Critical couplings of the tail 1/r⁴ with interior r², from Birman–Schwinger traces

In the continuum in three dimensions, H = −∇² − g v(r) (ħ = 1, mass ½), with v(r) = r² for r < 1 and v(r) = 1/r⁴ beyond. Bound states with ℓ = 0 appear at couplings g₁ < g₂ < …. Bound the first two from the sums Tₙ = Σⱼ gⱼ⁻ⁿ, then repeat for ℓ = 1 and for ℓ = 2.

Bounds are rounded outwards (lower ones down, upper ones up). Percentages come from the printed numbers.

At zero energy and r < 1 the radial function is f, with f″ + 2f′/r = −g v f and f(0) = 1, and for r > 1 the decaying radial function is h/r, with h″ = −g v h and h(∞) = 1. They match when the Jost function D(g) = f h + (f′h − f h′), at r = 1, vanishes. In f = Σ(−g)ⁿfₙ and h = Σ(−g)ⁿhₙ, each order multiplies by v and then turns r^p into r^(p+2)/((p + 2)(p + 3)) inside, and r^(−p) into r^(2−p)/((p − 2)(p − 1)) outside. With D = Σ(−g)ⁿdₙ:

f₁ = r⁴/20 and h₁ = 1/(6r²), so at r = 1, f₁ = 1/20, f₁′ = 1/5, h₁′ = −1/3
d₁ = 1/4 + 1/2 = 3/4 = 0.75
f₂ = r⁸/1440 and h₂ = 1/(120r⁴), so at r = 1, f₂ = 1/1440, f₂′ = 1/180, h₂′ = −1/30
d₂ = 1/160 + 7/120 + 1/24 = 17/160 = 0.10625
f₃ = r¹²/224640 and h₃ = 1/(5040r⁶), so at r = 1, f₃ = 1/224640, f₃′ = 1/18720, h₃′ = −1/840
d₃ = 1/17280 + 11/8640 + 3/800 + 1/720 = 559/86400 ≈ 0.006469907
d₄ = 3083/13977600, d₅ = 2747/570286080

Decimals are shown rounded, and later steps use unrounded values. D is the determinant Π(1 − g/gⱼ) of a positive kernel, so T₁ = d₁, T₂ = d₁T₁ − 2d₂, and so on by Newton's identities:

T₂ = 9/16 − 17/80 = 7/20 = 0.35
T₃ = 21/80 − 51/640 + 559/28800 = 91/450 ≈ 0.2022222
T₄ = 91/600 − 119/3200 + 559/115200 − 3083/3494400 = 9701/81900 ≈ 0.1184493
T₅ ≈ 0.06947401

Positivity means Tₙ^(−1/n) < g₁ < Tₙ₋₁/Tₙ. By Bonferroni's inequalities, the first zero of D cut off at order n is a lower bound for odd n and an upper one for even n. A validated node count gives 1.70465856 < g₁ < 1.70465857, and brackets give each printed bound's relative error, from the middle of that interval.

n | Tₙ^(−1/n) | Tₙ₋₁/Tₙ | zero at order n
1 | 1.33 (22%) | none | 1.33 (22%)
2 | 1.690 (0.86%) | 2.15 (26%) | 1.785 (4.7%)
3 | 1.70368 (0.057%) | 1.731 (1.5%) | 1.7006 (0.24%)
4 | 1.704577 (0.0048%) | 1.7073 (0.15%) | 1.70482 (0.0095%)
5 | 1.7046511 (0.00044%) | 1.70495 (0.017%) | 1.7046545 (0.00024%)

Four traces also define a 2×2 Ritz problem, (T₁ − gT₂)(T₃ − gT₄) = (T₂ − gT₃)², or g² − (1331145/41531)g + 307125/5933 = 0. Its roots G₁ ≈ 1.705844 and G₂ ≈ 30.346 give g₁ ≤ 1.7059, 2.1 times closer than T₃/T₄, and g₂ ≤ 30.4. Taking G₂⁻⁴ ≈ 1.18×10⁻⁶ out of T₄ raises that trace's bound from 1.704577 to g₁ ≥ 1.704582, which removes 6.1% of its error. Taking G₁⁻² ≈ 0.34365 out of T₂ gives g₂ ≥ 12.5, which is 15% below the node count's g₂ ≈ 14.637.

For ℓ = 1, the divisors are (p + 2)(p + 5) and (p − 2)(p + 1), and D = f h + (f′h − f h′)/3:
f₁ = r⁴/28 and h₁ = 1/(10r²), so at r = 1, f₁ = 1/28, f₁′ = 1/7, h₁′ = −1/5
d₁ = 1/12 + 1/6 = 1/4 = 0.25
f₂ = r⁸/2464 and h₂ = 1/(280r⁴), so at r = 1, f₂ = 1/2464, f₂′ = 1/308, h₂′ = −1/70
d₂ = 1/672 + 3/280 + 1/120 = 23/1120 ≈ 0.02053571
f₃ = r¹²/443520 and h₃ = 1/(15120r⁶), so at r = 1, f₃ = 1/443520, f₃′ = 1/36960, h₃′ = −1/2520
d₃ = 1/88704 + 13/73920 + 11/23520 + 1/5040 = 883/1034880 ≈ 0.0008532390
d₄ = 16067/745113600
T₂ = 1/16 − 23/560 = 3/140 ≈ 0.02142857
T₃ = 3/560 − 23/4480 + 883/344960 = 3/1078 ≈ 0.002782931
T₄ = 3/4312 − 69/156800 + 883/4139520 − 16067/186278400 = 557/1455300 ≈ 0.0003827390
Then g² − (565565/7167)g + 1237005/2389 = 0, so 7.1496 ≤ g₁ ≤ 7.223 and, from T₂, 21.0 ≤ g₂ ≤ 71.7.

For ℓ = 2, the divisors are (p + 2)(p + 7) and (p − 2)(p + 3), and D = f h + (f′h − f h′)/5:
f₁ = r⁴/36 and h₁ = 1/(14r²), so at r = 1, f₁ = 1/36, f₁′ = 1/9, h₁′ = −1/7
d₁ = 1/20 + 1/10 = 3/20 = 0.15
f₂ = r⁸/3744 and h₂ = 1/(504r⁴), so at r = 1, f₂ = 1/3744, f₂′ = 1/468, h₂′ = −1/126
d₂ = 1/1440 + 11/2520 + 1/280 = 29/3360 ≈ 0.008630952
f₃ = r¹²/763776 and h₃ = 1/(33264r⁶), so at r = 1, f₃ = 1/763776, f₃′ = 1/63648, h₃′ = −1/5544
d₃ = 1/224640 + 1/17472 + 13/90720 + 1/15120 = 1279/4717440 ≈ 0.0002711216
d₄ = 25549/4704860160
T₂ = 9/400 − 29/1680 = 11/2100 ≈ 0.005238095
T₃ = 11/14000 − 29/22400 + 1279/1572480 = 187/614250 ≈ 0.0003044363
T₄ = 187/4095000 − 319/7056000 + 1279/31449600 − 25549/1176215040 = 156007/8040532500 ≈ 0.00001940257
Then g² − 146.9905g + 2036.387 = 0, so 15.067 ≤ g₁ ≤ 15.49 and, from T₂, 30.6 ≤ g₂ ≤ 131.6.

In these two cases node counts give g₁ ≈ 7.1585 and 15.133, and g₂ ≈ 27.320 and 42.741, so g₂/g₁ goes from 8.59 to 3.82 and 2.82. Bargmann's 1/T₁ now falls short of g₁ by 44% and 56%, and T₂^(−1/2) by 4.6% and 8.7%. These intervals don't order the second ℓ = 0 level and the first ℓ = 2 level, which the node count puts at g ≈ 14.637 and 15.133.